A two-dimensional donor in a disc with a magnetic field: local-energy bounds

In effective atomic units, H = ½(−i∇ + A)² − 1/r acts in the 2D continuum region r < 1, with ψ = 0 at r = 1. The vector potential A_φ = 2r describes a uniform field B = 4. States go as e^(imφ). Bound E, the lowest level with m = 0, from both sides. Levels are counted within that sector.

Bounds, including intermediate ones, are rounded outwards (lower ones down, upper ones up). Gaps and shortfalls come from the printed numbers.

Here ½(m/r + A_φ)² = 2r². The term 2r² is at least 0. Removing the wall at r = 1 lowers every level, to the Coulomb level n = 1/2, so E ≥ −1²/(2·0.5²) = −2.000. A share 0.83 of the kinetic energy holds −1/r above its level n = 1/2, −2/0.83. The other 0.17 sees the empty cavity, whose lowest level exceeds 2.891, so E ≥ 0.17·2.891 − 2/0.83 ≥ −1.919.

Put r = x and write the radial function as f(x). On 0 < x < 1,
  Hf = [−x f″ − f′ − (2 − 4x³)f]/(2x).
The boundary condition is f(1) = 0. If f > 0 inside, E lies between the extremes of the local energy e = Hf/f (Barta). For e to stay finite, f needs f′(0) = −2f(0) (the cusp) and f″(1) = −f′(1).

Degree 3 allows:
  f = (1 − x)(5 − 5x + 2x²) = 5 − 10x + 7x² − 2x³,
  f′ = −10 + 14x − 6x²,
  f″ = 14 − 12x,
  2x·Hf = −8x + 4x² + 24x³ − 40x⁴ + 28x⁵ − 8x⁶,
  e = (−4 − 2x + 10x² − 10x³ + 4x⁴)/(5 − 5x + 2x²).
Expand both polynomials in x^j(1 − x)^(4 − j):
j | numerator | denominator | ratio
0 | −4 | 5 | −0.800
1 | −18 | 15 | −1.200
2 | −20 | 17 | −1.176
3 | −12 | 9 | −1.333
4 | −2 | 2 | −1.000
The denominators are positive, so f has no other zero and e is a weighted mean of the ratios. Rows 3 and 0, rounded outwards, prove −1.334 ≤ E ≤ −0.800. Subdivision sharpens that to −1.199 ≤ E ≤ −0.800, with e least near x = 0.68.

Degree 7 does better:
  f = (1 − x)(497 − 497x + 263x² − 139x³ + 132x⁴ − 70x⁵ + 18x⁶) = 497 − 994x + 760x² − 402x³ + 271x⁴ − 202x⁵ + 88x⁶ − 18x⁷,
  f′ = −994 + 1520x − 1206x² + 1084x³ − 1010x⁴ + 528x⁵ − 126x⁶,
  f″ = 1520 − 2412x + 3252x² − 4040x³ + 2640x⁴ − 756x⁵,
  2x·Hf = −1052x + 2098x² − 1544x³ + 532x⁴ + 276x⁵ − 902x⁶ + 1120x⁷ − 808x⁸ + 352x⁹ − 72x¹⁰,
  e = (−526 + 523x − 249x² + 17x³ + 155x⁴ − 296x⁵ + 264x⁶ − 140x⁷ + 36x⁸)/(497 − 497x + 263x² − 139x³ + 132x⁴ − 70x⁵ + 18x⁶).
Expand both polynomials in x^j(1 − x)^(8 − j):
j | numerator | denominator | ratio
0 | −526 | 497 | −1.05835
1 | −3685 | 3479 | −1.05921
2 | −11316 | 10700 | −1.05757
3 | −19950 | 18834 | −1.05925
4 | −22010 | 20777 | −1.05934
5 | −15637 | 14765 | −1.05906
6 | −7004 | 6634 | −1.05577
7 | −1836 | 1734 | −1.05882
8 | −216 | 204 | −1.05882
Rows 4 and 6, rounded outwards, prove −1.05935 ≤ E ≤ −1.05577. Subdivision sharpens that to −1.05883 ≤ E ≤ −1.05797, with e least at x = 1.

The next level in the sector is Δ ≈ 12.5 higher. Polynomials fitted to flatten e about a numerical solution's energy, checked exactly, give:
degree | lower | upper | gap/Δ | seconds
5 | −1.075 | −1.016 | 0.0047 | 0.007
7 | −1.05873 | −1.05845 | 2.2e-5 | 0.01
9 | −1.058597 | −1.058584 | 1.0e-6 | 0.01

At E ≈ −1.0586 the eigenfunction's series begins 1 − 2x + 1.53x² − 0.810x³ + 0.554x⁴ − 0.433x⁵, and f/497 begins 1 − 2x + 1.53x² − 0.809x³ + 0.545x⁴ − 0.406x⁵. The printed f of degree 7 has ⟨r⟩ ≈ 0.3280, against 0.3280 for the eigenfunction (both uncertified). Its bounds are 6.9e-5 Δ apart, while its mean energy agrees with E to 1e-8 Δ. The comparison bounds fall short of the best upper bound by 0.075 Δ (free atom) and 0.069 Δ (shared kinetic energy).

The sector's lowest level of H + g/r is concave in g, with slope ⟨1/r⟩. Local-energy bounds put it above −0.538 at g = 0.1, above −1.603 at g = −0.1 and below −1.058 at g = 0. The two chords give 5.20 ≤ ⟨1/r⟩ ≤ 5.45.